The Ising ferromagnet in a field on the medial martini lattice, from its Lee–Yang zeros

The infinite medial martini lattice has sites A to F in each cell (r₁,r₂). The bonds are A–B, A–C, A–E(1,−1), A–F(0,−1), B–C, B–D, B–E, C–D, C–F, D–E, D–F, E–F(−1,0) and their translates, where a bare letter means cell 0. Relative to all spins up, each bond of unlike spins has weight u = e^(−2βJ) = 2/5, and each down spin z = e^(−2βh) = 1/2. Bound p = lim (ln Z)/N per site.

Bounds, including that on the zeros' angle, are rounded outwards (lower ones down, upper ones up). Gaps come from the printed numbers.

By Lee and Yang all zeros lie at z = e^(iθ), so p is the mean of g(x) = ½ ln(1/4 + (1/2)x) over x = 2 − 2cos θ in [0, 4], and g's derivatives alternate in sign. The cluster expansion p = Σ bₖzᵏ gives cₖ = ⟨cos kθ⟩ = −k bₖ, and then ⟨x⟩ = 2 − 2c₁, ⟨x²⟩ = 6 − 8c₁ + 2c₂, and so on.

A cell has six sites of coordination 4, twelve bonds, five triangles and three four-rings. Expanding the density of down spins on Weitz's tree of self-avoiding walks gives:
b₁ = u⁴, so c₁ = −16/625
b₂ = 2u⁶ − (5/2)u⁸, so c₂ ≈ −0.01311
b₃ = (5/6)u⁶ + (7/2)u⁸ − (27/2)u¹⁰ + (19/2)u¹², so c₃ ≈ −0.01335
b₄ = (1/2)u⁶ + 3u⁸ − 48u¹² + (175/2)u¹⁴ − (173/4)u¹⁶, so c₄ ≈ −0.01370
b₅ = (1/2)u⁶ + (3/2)u⁸ + (13/2)u¹⁰ − (71/2)u¹² − 101u¹⁴ + 482u¹⁶ − 572u¹⁸ + (1091/5)u²⁰, so c₅ ≈ −0.01508
b₆ = (1/6)u⁶ + (5/2)u⁸ + (3/2)u¹⁰ + (17/12)u¹² − 193u¹⁴ + (425/4)u¹⁶ + (10693/6)u¹⁸ − (17251/4)u²⁰ + (7577/2)u²² − (14123/12)u²⁴, so c₆ ≈ −0.01267
The next cₖ are about −0.0106, −0.00921, −0.00852, −0.00870, −0.00862.

For k = 0, 1, …, the moments mₖ = ⟨xᵏ⟩ begin 1, 1282/625, 482702/78125, then about 20.6374, 72.3194, 260.564. The means of (4 − x)xᵏ begin 1218/625, 158298/78125, then about 4.07692, 10.2302, 28.7136. These means, and the rules and series below, use the unrounded cₖ.

A Gauss, Radau or Lobatto rule replaces the spectrum by a few weighted nodes with the same moments up to order K, fixing none, one or both ends of x's range as nodes. The others are the roots of a polynomial that is orthogonal under the weight which vanishes at those ends. The rule integrates a Hermite interpolant of g, whose remainder has one sign, so rules with a node at 0 give lower bounds and the others upper bounds.
K = 1: Lobatto gives (609/1250) g(0) + (641/1250) g(4) ≈ −0.338 + 0.208, so p ≥ −0.130.
   Gauss gives g(1282/625), so p ≤ 0.122.
K = 2: Radau gives 0.3190 g(0) + 0.6810 g(3.012) ≈ −0.2211 + 0.1917, so p ≥ −0.030.
   Radau gives 0.6583 g(1.040) + (873/2555) g(4) ≈ −0.086 + 0.139, so p ≤ 0.053.
K = 3: Lobatto gives 0.2354 g(0) + 0.5066 g(2.012) + 0.2580 g(4) ≈ −0.1632 + 0.0577 + 0.1046, so p ≥ −0.001.
   Gauss, from the roots of x² − 4.040203x + 2.108680, gives 0.4889 g(0.6158) + 0.511072 g(3.42443) ≈ −0.1427 + 0.1723, so p ≤ 0.030.
K = 4: Radau, from the roots of x² − 5.0117x + 5.0351, gives 0.185423 g(0) + 0.40282 g(1.3904) + 0.4118 g(3.621) ≈ −0.12853 − 0.01135 + 0.14886, so p ≥ 0.008.
   Radau, from the roots of x² − 3.04096x + 1.06974, gives 0.38807 g(0.40598) + 0.4059 g(2.635) + 0.2060 g(4) ≈ −0.15365 + 0.09122 + 0.08353, so p ≤ 0.022.

Gaps are relative to the last row's midpoint, p ≈ 0.0154, and K = 9 is skipped.
K | p ≥ | p ≤ | gap/p
5 | 0.0127 | 0.0178 | 33%
6 | 0.0142 | 0.0164 | 14%
7 | 0.01486 | 0.01582 | 6.2%
8 | 0.01514 | 0.01556 | 2.7%
10 | 0.015311 | 0.015398 | 0.56%
11 | 0.015335 | 0.015375 | 0.26%
These rules and 11 exact moments took 1 s. Up to K = 3 the lower rules don't beat the trivial p ≥ 0. The cluster expansion begins with about 0.01280 + 0.001638 + 0.0005564 + 0.0002141 ≈ 0.01521. Over a range of z, until the bounds grow wide, K = 8 gives:
z | p ≥ | p ≤
1/10 | 0.002630 | 0.002631
1/4 | 0.006895 | 0.006897
1/2 | 0.01514 | 0.01556

The magnetization is M = ⟨(3/4)/(1/4 + (1/2)x)⟩. That function's derivatives have the opposite signs, so the K = 11 rules swap sides and give 0.96070 ≤ M ≤ 0.96164. The lowest node of the upper rule for p, x = 0.0774, proves that zeros come within 0.280 radians of z = 1.